Ground-state bootstrap of an anharmonic well in a magnetic field

A spinless particle of unit mass and charge moves in ℝ², with ħ = 1, in a uniform field B = 0.5 across the plane. H = ½(p − A)² + V, with A = ½B(−y, x) and
  V = −(x² + y²) + (x² + y²)² − 3x²y² − 3x.
Bound the ground energy E₀ on both sides.

Bounds, including those on V and trial energies, are rounded outwards (lower ones down, upper ones up). Widths, growth factors and percentages come from the printed numbers, and keep two significant digits.

Expanded,
  H = 0.5p_x² + 0.5p_y² − 0.25xp_y + 0.25yp_x + x⁴ − x²y² + y⁴ − 0.96875x² − 0.96875y² − 3x.
Means are averaged over the symmetry y → −y with complex conjugation. The equations of motion are
  i[H, x] = p_x + 0.25y
  i[H, y] = p_y − 0.25x
  i[H, p_x] = 0.25p_y − 4x³ + 2xy² + 1.9375x + 3
  i[H, p_y] = −0.25p_x + 2x²y − 4y³ + 1.9375y
and stationarity gives
  O = y: ⟨p_y⟩ − 0.25⟨x⟩ = 0
  O = p_x: (4⟨p_y⟩ − 64⟨x³⟩ + 32⟨xy²⟩ + 31⟨x⟩ + 48)/16 = 0
  O = xy: ⟨xp_y⟩ + ⟨yp_x⟩ − 0.25⟨x²⟩ + 0.25⟨y²⟩ = 0
  O = xp_x: (16⟨p_x²⟩ + 4⟨xp_y⟩ + 4⟨yp_x⟩ − 64⟨x⁴⟩ + 32⟨x²y²⟩ + 31⟨x²⟩ + 48⟨x⟩)/16 = 0
  O = yp_y: (16⟨p_y²⟩ − 4⟨xp_y⟩ − 4⟨yp_x⟩ + 32⟨x²y²⟩ − 64⟨y⁴⟩ + 31⟨y²⟩)/16 = 0
No operator lowers the ground energy, so ⟨O†[H, O]⟩ ≥ 0:
  O = x − iy: −⟨xp_y⟩ + ⟨yp_x⟩ + 0.25⟨x²⟩ + 0.25⟨y²⟩ + 1 ≥ 0
  O = p_x + ip_y: (−4⟨p_x²⟩ − 4⟨p_y²⟩ + 64⟨x³p_y⟩ + 32⟨x²yp_x⟩ − 32⟨xy²p_y⟩ − 64⟨y³p_x⟩ − 31⟨xp_y⟩ + 31⟨yp_x⟩ − 48⟨p_y⟩ + 80⟨x²⟩ + 80⟨y²⟩ − 31)/16 ≥ 0
  O = p_x − ip_y: (4⟨p_x²⟩ + 4⟨p_y²⟩ − 64⟨x³p_y⟩ − 32⟨x²yp_x⟩ + 32⟨xy²p_y⟩ + 64⟨y³p_x⟩ + 31⟨xp_y⟩ − 31⟨yp_x⟩ + 48⟨p_y⟩ + 80⟨x²⟩ + 80⟨y²⟩ − 31)/16 ≥ 0
  O = p_x − ix: (−32⟨p_x²⟩ + 8⟨xp_y⟩ − 8⟨yp_x⟩ − 128⟨x⁴⟩ + 64⟨x²y²⟩ + 254⟨x²⟩ − 32⟨y²⟩ + 96⟨x⟩ − 15)/32 ≥ 0
  O = p_y − iy: (−32⟨p_y²⟩ + 8⟨xp_y⟩ − 8⟨yp_x⟩ + 64⟨x²y²⟩ − 128⟨y⁴⟩ − 32⟨x²⟩ + 254⟨y²⟩ − 15)/32 ≥ 0
Products of x and p are Weyl-ordered.

The lowest Landau level and V ≥ −4.547, which a sum of squares proves, give E₀ ≥ −4.297. With mixed moments, H equals −2.6 + v†Gv, where the positive pivots of G's Gaussian elimination show that it is a sum of squares:
  v = (p_y, ip_x, y², x², iy, x, 1), G = [0.5, −0.063, 0, 0, −0.206, −0.125, 0; −0.063, 0.5, −0.328, 0.655, 0.125, 0.22, −0.803; 0, −0.328, 1, −0.5, −0.066, 0, −0.54; 0, 0.655, −0.5, 1, 0.132, 0, −0.863; −0.206, 0.125, −0.066, 0.132, 0.11125, 0.0924, −0.161; −0.125, 0.22, 0, 0, 0.0924, 0.75725, −0.845; 0, −0.803, −0.54, −0.863, −0.161, −0.845, 3.026], pivots ≈ 0.50, 0.49, 0.78, 0.12, 0.0064, 0.064, 0.039
So E₀ ≥ −2.6.

By themselves, squares O†O with O above weight 2 add nothing, since their leading terms can't cancel. They count in the rows that impose both ⟨O†O⟩ ≥ 0 and ⟨O†[H, O]⟩ ≥ 0. The weights are 1 for x and y and 2 for each momentum. The table has the least and greatest ⟨H⟩ that the constraints allow, for all O up to a weight, from exactly checked semidefinite duals. The width between them is relative to E₀ − min V ≈ 2.89.

constraints | free moments | lower | upper | width | seconds
squares only | 16 | −2.55 | none | — | 0.02
both, weight 2 | 13 | −2.55 | 0.99 | 1.2 | 0.03
both, weight 3 | 27 | −1.708 | −1.34 | 0.13 | 0.1
both, weight 4 | 43 | −1.65731 | −1.55 | 0.037 | 0.5
both, weight 5 | 70 | −1.656553 | −1.65632 | 8.1×10⁻⁵ | 3
both, weight 6 | 99 | −1.65653963 | −1.65653912 | 1.8×10⁻⁷ | 11

A trial state with 46 oscillator states a mode gives E₀ ≤ −1.65653945. With constraints left out at weight 5, each bound's distance from the opposite end of the best interval, [−1.65653963, −1.65653945], grows by the factor in brackets:

restriction | lower | upper
momenta appear in no product | −1.720 (×4700) | −0.77 (×4000)
no product of two momenta | −1.65736 (×61) | −1.562 (×430)
no O above weight 2 mixes variables | −1.6633 (×500) | −1.54 (×530)
⟨O†[H, O]⟩ ≥ 0 only to weight 4, stationarity kept | −1.65731 (×57) | −1.55 (×490)
⟨O†O⟩ only to weight 4 | −1.65665 (×8.2) | −1.6524 (×19)

With ⟨H⟩ at most the trial state's energy, the constraints bound other means, beside uncertified values.

mean of | certified at weight 5 | an optimum with squares only
L = xp_y − yp_x | [0.37515, 0.37519] | 0.57
x² + y² | [1.98240, 1.98249] | 2.79
x | [1.05427, 1.05429] | 1.17
x² − y² | [0.57386, 0.57391] | 0.22
(x² + y²)² | [5.41687, 5.41723] | 8.58

The trial states (x + iy)ᵐ exp(−(x² + y²)/4v) have energies
  m = 0: 0.25/v − 1.9375v + 5v² ≤ 0.644 at v = 0.37
  m = 1: 0.5/v − 0.25 − 3.875v + 15v² ≤ 1.604 at v = 0.31
At B = 0, weight 5 and a trial state put the ground energy in [−1.671675, −1.671660], so the diamagnetic shift is in [0.0151203, 0.0151356]. Keeping the zero-field state adds B²⟨x² + y²⟩/8 ≈ 0.0619, which is 310% above the shift's upper bound. In other fields, at weight 5:

B | E₀ | ⟨xp_y − yp_x⟩
0.25 | [−1.66789, −1.66760] | [0.1870, 0.1872]
0.75 | [−1.63784, −1.63764] | [0.5654, 0.5657]
1 | [−1.61196, −1.61179] | [0.7588, 0.7591]